Energy bounds for the spin-½ Ising–XX chain with nickel-mean bonds

An infinite chain has spins Sₙ of length ½ (ħ = 1). A bond of type A adds 0.5 SᶻₙSᶻₙ₊₁ to H, and one of type B adds SˣₙSˣₙ₊₁ + SʸₙSʸₙ₊₁. The letters are those of the infinite word that A → ABBB, B → A generates. Bound the ground-state energy per site, e.

Bounds are rounded outwards (lower ones down, upper ones up). Gaps come from the printed bounds.

The word begins ABBBAAAABBBABBBABBBABBBA. The letter counts transform by [[1, 1], [3, 0]], with leading eigenvalue (1 + √13)/2, so A and B have frequencies (−1 + √13)/6 and (7 − √13)/6. Counting longer words in the substituted ones gives theirs likewise. Share each term equally among the windows of three spins that hold it. H is the sum of the windows' operators, so e is at least the mean of their lowest levels.

bonds | frequency | operator | lowest level
AA | (−5 + 2√13)/9 | 0.25 Sᶻ₁Sᶻ₂ + 0.25 Sᶻ₂Sᶻ₃ | −0.125
AB | (7 − √13)/18 | 0.25 Sᶻ₁Sᶻ₂ + 0.5 (Sˣ₂Sˣ₃ + Sʸ₂Sʸ₃) | −√17/16 ≈ −0.2577
BA | (7 − √13)/18 | 0.5 (Sˣ₁Sˣ₂ + Sʸ₁Sʸ₂) + 0.25 Sᶻ₂Sᶻ₃ | −√17/16 ≈ −0.2577
BB | (7 − √13)/9 | 0.5 (Sˣ₁Sˣ₂ + Sʸ₁Sʸ₂) + 0.5 (Sˣ₂Sˣ₃ + Sʸ₂Sʸ₃) | −√2/4 ≈ −0.3536

So e ≥ −0.2613.

On four spins equal shares give −0.2599. Shares may depend on the word, if they still add up along the chain. These optimized and rounded ones do better:

bonds | frequency | operator | lowest level
AAA | (−10 + 4√13)/27 | 0.5 Sᶻ₂Sᶻ₃ | −0.125
AAB | (−5 + 2√13)/27 | 0.3 Sᶻ₂Sᶻ₃ + 0.1 (Sˣ₃Sˣ₄ + Sʸ₃Sʸ₄) | −√13/40 ≈ −0.0901
ABB | (7 − √13)/18 | 0.2 Sᶻ₁Sᶻ₂ + 0.6 (Sˣ₂Sˣ₃ + Sʸ₂Sʸ₃) + 0.3 (Sˣ₃Sˣ₄ + Sʸ₃Sʸ₄) | −0.35
BAA | (−5 + 2√13)/27 | 0.1 (Sˣ₁Sˣ₂ + Sʸ₁Sʸ₂) + 0.3 Sᶻ₂Sᶻ₃ | −√13/40 ≈ −0.0901
BAB | (31 − 7√13)/54 | 0.1 (Sˣ₁Sˣ₂ + Sʸ₁Sʸ₂) + 0.1 Sᶻ₂Sᶻ₃ + 0.1 (Sˣ₃Sˣ₄ + Sʸ₃Sʸ₄) | −√17/40 ≈ −0.1031
BBA | (7 − √13)/18 | 0.3 (Sˣ₁Sˣ₂ + Sʸ₁Sʸ₂) + 0.6 (Sˣ₂Sˣ₃ + Sʸ₂Sʸ₃) + 0.2 Sᶻ₃Sᶻ₄ | −0.35
BBB | (7 − √13)/18 | 0.3 (Sˣ₁Sˣ₂ + Sʸ₁Sʸ₂) + 0.4 (Sˣ₂Sˣ₃ + Sʸ₂Sʸ₃) + 0.3 (Sˣ₃Sˣ₄ + Sʸ₃Sʸ₄) | −√13/10 ≈ −0.3606

So e ≥ −0.2463.

On five spins equal shares give −0.2509. These optimized and rounded ones do better:

bonds | frequency | operator | lowest level
AAAA | (−5 + 2√13)/27 | 0.2 Sᶻ₂Sᶻ₃ + 0.3 Sᶻ₃Sᶻ₄ | −0.125
AAAB | (−5 + 2√13)/27 | 0.1 Sᶻ₂Sᶻ₃ | −0.025
AABB | (−5 + 2√13)/27 | 0.1 Sᶻ₁Sᶻ₂ + 0.3 Sᶻ₂Sᶻ₃ + 0.3 (Sˣ₃Sˣ₄ + Sʸ₃Sʸ₄) + 0.1 (Sˣ₄Sˣ₅ + Sʸ₄Sʸ₅) | −0.2095
ABBB | (7 − √13)/18 | 0.2 Sᶻ₁Sᶻ₂ + 0.6 (Sˣ₂Sˣ₃ + Sʸ₂Sʸ₃) + 0.4 (Sˣ₃Sˣ₄ + Sʸ₃Sʸ₄) + 0.1 (Sˣ₄Sˣ₅ + Sʸ₄Sʸ₅) | −0.4102
BAAA | (−5 + 2√13)/27 | 0.2 Sᶻ₃Sᶻ₄ | −0.05
BABB | (31 − 7√13)/54 | 0.3 (Sˣ₃Sˣ₄ + Sʸ₃Sʸ₄) + 0.1 (Sˣ₄Sˣ₅ + Sʸ₄Sʸ₅) | −√10/20 ≈ −0.1581
BBAA | (−5 + 2√13)/27 | 0.1 (Sˣ₁Sˣ₂ + Sʸ₁Sʸ₂) + 0.3 (Sˣ₂Sˣ₃ + Sʸ₂Sʸ₃) + 0.3 Sᶻ₃Sᶻ₄ + 0.1 Sᶻ₄Sᶻ₅ | −0.2095
BBAB | (31 − 7√13)/54 | 0.1 (Sˣ₁Sˣ₂ + Sʸ₁Sʸ₂) + 0.3 (Sˣ₂Sˣ₃ + Sʸ₂Sʸ₃) + 0.1 Sᶻ₃Sᶻ₄ | −0.1629
BBBA | (7 − √13)/18 | 0.1 (Sˣ₁Sˣ₂ + Sʸ₁Sʸ₂) + 0.4 (Sˣ₂Sˣ₃ + Sʸ₂Sʸ₃) + 0.6 (Sˣ₃Sˣ₄ + Sʸ₃Sʸ₄) + 0.2 Sᶻ₄Sᶻ₅ | −0.4102

So e ≥ −0.2397.

From above, cut the chain into blocks in symmetrized ground states, so that cut bonds average to zero. For example, open blocks have ground energies −0.125 for A, −0.500 for B, −0.375 for AAA, −0.640 for AAB, −0.782 for ABB, −1.008 for BAB and −1.118 for BBB. Optimized cuts give e ≤ −0.198 for blocks of up to 2 spins, −0.2312 for 4, −0.2312 for 6, −0.2333 for 8, −0.2338 for 10, −0.2343 for 12 and −0.2347 for 14. With up to six, the main blocks are BBB (75% of the spins) and AA (25%). After 8 substitutions A and B become blocks of 1159 and 508 spins that tile the chain with the frequencies of A and B. On them, matrix-product states of bond dimension 16 have energies of at most −272.41 and −120.43, so the mean energy over the mean length gives e ≤ −0.2357.

In the optimized lower bounds below, each window may pass to the next any operator on their common spins, which can beat the shares printed above. A gap is the distance to −0.2357, as a fraction of |e| ≈ 0.2357.

spins | words | equal shares | gap | optimized | gap | time
3 | 4 | −0.2613 | 11% | −0.2613 | 11% | 0.1 s
4 | 7 | −0.2599 | 10% | −0.2432 | 3.2% | 0.4 s
5 | 9 | −0.2509 | 6.4% | −0.2381 | 1.0% | 0.9 s
6 | 10 | −0.249 | 5.6% | −0.2370 | 0.55% | 2 s

Hence −0.2370 ≤ e ≤ −0.2357. The lower bound comes from the optimized windows of six spins in this table, by a separate certificate that is not printed.